A strict-correlation bound on the ground state of four electrons hopping on 9 sites of a triangular lattice

A finite lattice model has four spin-polarized electrons, at most one per site. Along two unit vectors at 60°, the sites are A (1,0), B (0,1), C (1,1), D (0,2), E (1,2), F (2,2), G (0,3), H (1,3), J (0,4):

   A
  B C
   D E F
    G H
     J

The softened Coulomb pair energy 300/√(r² + 4) is rounded to w = 134, 113, 106, 90, 83, 73 at squared distances r² = 1, 3, 4, 7, 9, 13. A neutralizing background, −(4/9)Σ_j w_ij, gives the rounded site energies v = A −366, B −393, C −426, D −433, E −445, F −394, G −426, H −412, J −373. With n_i counting the particles on site i, the Hamiltonian is Ĥ = T + Σ v_i n_i + W, where W is the total repulsion and T hops with amplitude −t = −30 along the bonds AB, AC, BC, BD, CD, CE, DE, DG, EF, EG, EH, FH, GH, GJ, HJ. E₀ is its lowest eigenvalue.

Bounds are rounded outwards (lower ones down, upper ones up). Gaps come from the printed numbers.

The pair energies are
    B   C   D   E   F   G   H   J
A 134 134 113 106  90  90  83  73
B     134 134 113  90 106  90  83
C         134 134 113 113 106  90
D             134 106 134 113 106
E                 134 134 134 113
F                     113 134 106
G                         134 134
H                             134

Upper bounds. Without hopping, the best configuration (list of occupied sites) is BCGH, with repulsion 134 + 106 + 90 + 113 + 106 + 134 = 683 and site energy −1657, so E₀ ≤ −974. A trial vector from diagonalizing 126 states gives E₀ ≤ −1167.90, with ⟨n⟩ = A 0.53, B 0.33, C 0.30, D 0.55, E 0.41, F 0.56, G 0.41, H 0.39, J 0.51 (rounding makes them total 3.99). Gaps are relative to the 193.90 that hopping gains.

Lower bounds. For any potential u, Ĥ = (T + Σ (v_i + u_i) n_i) + (W − Σ u_i n_i). The first part describes free fermions, and is at least the sum of its lowest filled levels, which are rounded down here. The second is classical, and is at least its minimum over the 126 configurations.
1. Take u = 0. The filled levels sum to −535.13 − 474.14 − 431.21 − 414.78 = −1855.26. The classical minimum is 576, at ABFJ. So E₀ ≥ −1279.26 (gap 57%).
2. Take u = −v, which leaves bare hopping. The filled levels sum to −109.68 − 67.62 − 19.58 − 12.27 = −209.15. The classical minimum is 683 − 1657 = −974, at BCGH. So E₀ ≥ −1183.15 (gap 7.9%).
3. Take the mean field of the trial occupations, Σ_{j≠i} w_ij ⟨n_j⟩, rounded and shifted: u = (0, 56, 94, 65, 100, 30, 82, 74, 17). The filled levels sum to −458.36 − 415.51 − 376.72 − 372.42 = −1623.01. The classical minimum is 683 − 306 = 377, at BCGH. So E₀ ≥ −1246.01 (gap 40%).
4. Maximize over u, which is Kohn–Sham theory with the strictly correlated functional, and round: u = (0, 27, 61, 68, 86, 35, 66, 53, 15). The filled levels sum to −471.41 − 430.45 − 378.76 − 375.37 = −1655.99. The classical minimum is 683 − 207 = 476, at ADEH (tied with ADEJ, ADFJ, AEGH, BCGH, BEFG, BEFJ and CDFJ). So E₀ ≥ −1179.99 (gap 6.2%).

Before u is rounded, mixtures of the free ground states and of the classical minima share one density, A 0.54, B 0.33, C 0.32, D 0.52, E 0.41, F 0.53, G 0.43, H 0.41, J 0.51 (uncertified). The determinant of the filled levels is itself a trial state, with energy at most −1166.4. The gap of 12.09 has two sources: the trial vector lies 1.14 above step 4's sum of levels and 10.95 above its classical minimum. Eight of the vector's likeliest configurations are
configuration | repulsion W | Σu | W − Σu above its minimum | probability
ADFJ | 113 + 90 + 73 + 106 + 106 + 106 = 594 | 118 | 0 | 0.064
ADFG | 113 + 90 + 90 + 106 + 134 + 113 = 646 | 169 | 1 | 0.044
ADEJ | 113 + 106 + 73 + 134 + 106 + 113 = 645 | 169 | 0 | 0.041
BDFJ | 134 + 90 + 83 + 106 + 106 + 106 = 625 | 145 | 4 | 0.040
ADFH | 113 + 90 + 83 + 106 + 113 + 134 = 639 | 156 | 7 | 0.034
ADHJ | 113 + 83 + 73 + 113 + 106 + 134 = 622 | 136 | 10 | 0.031
CDFJ | 134 + 113 + 90 + 106 + 106 + 106 = 655 | 179 | 0 | 0.027
AEFJ | 106 + 90 + 73 + 134 + 113 + 106 = 622 | 136 | 10 | 0.026

Changing the hopping, with u optimized anew and each gap relative to that hopping's gain:
t | E₀ ≥, with u = 0 | E₀ ≥, best u | E₀ ≤ | gap
3 | −1155.9 | −992.93 | −985.31 | 67%
8 | −1166.9 | −1027.15 | −1017.11 | 23%
30 | −1279.3 | −1179.99 | −1167.90 | 6.2%
80 | −1613.2 | −1528.34 | −1515.54 | 2.4%
300 | −3140.4 | −3061.85 | −3048.70 | 0.63%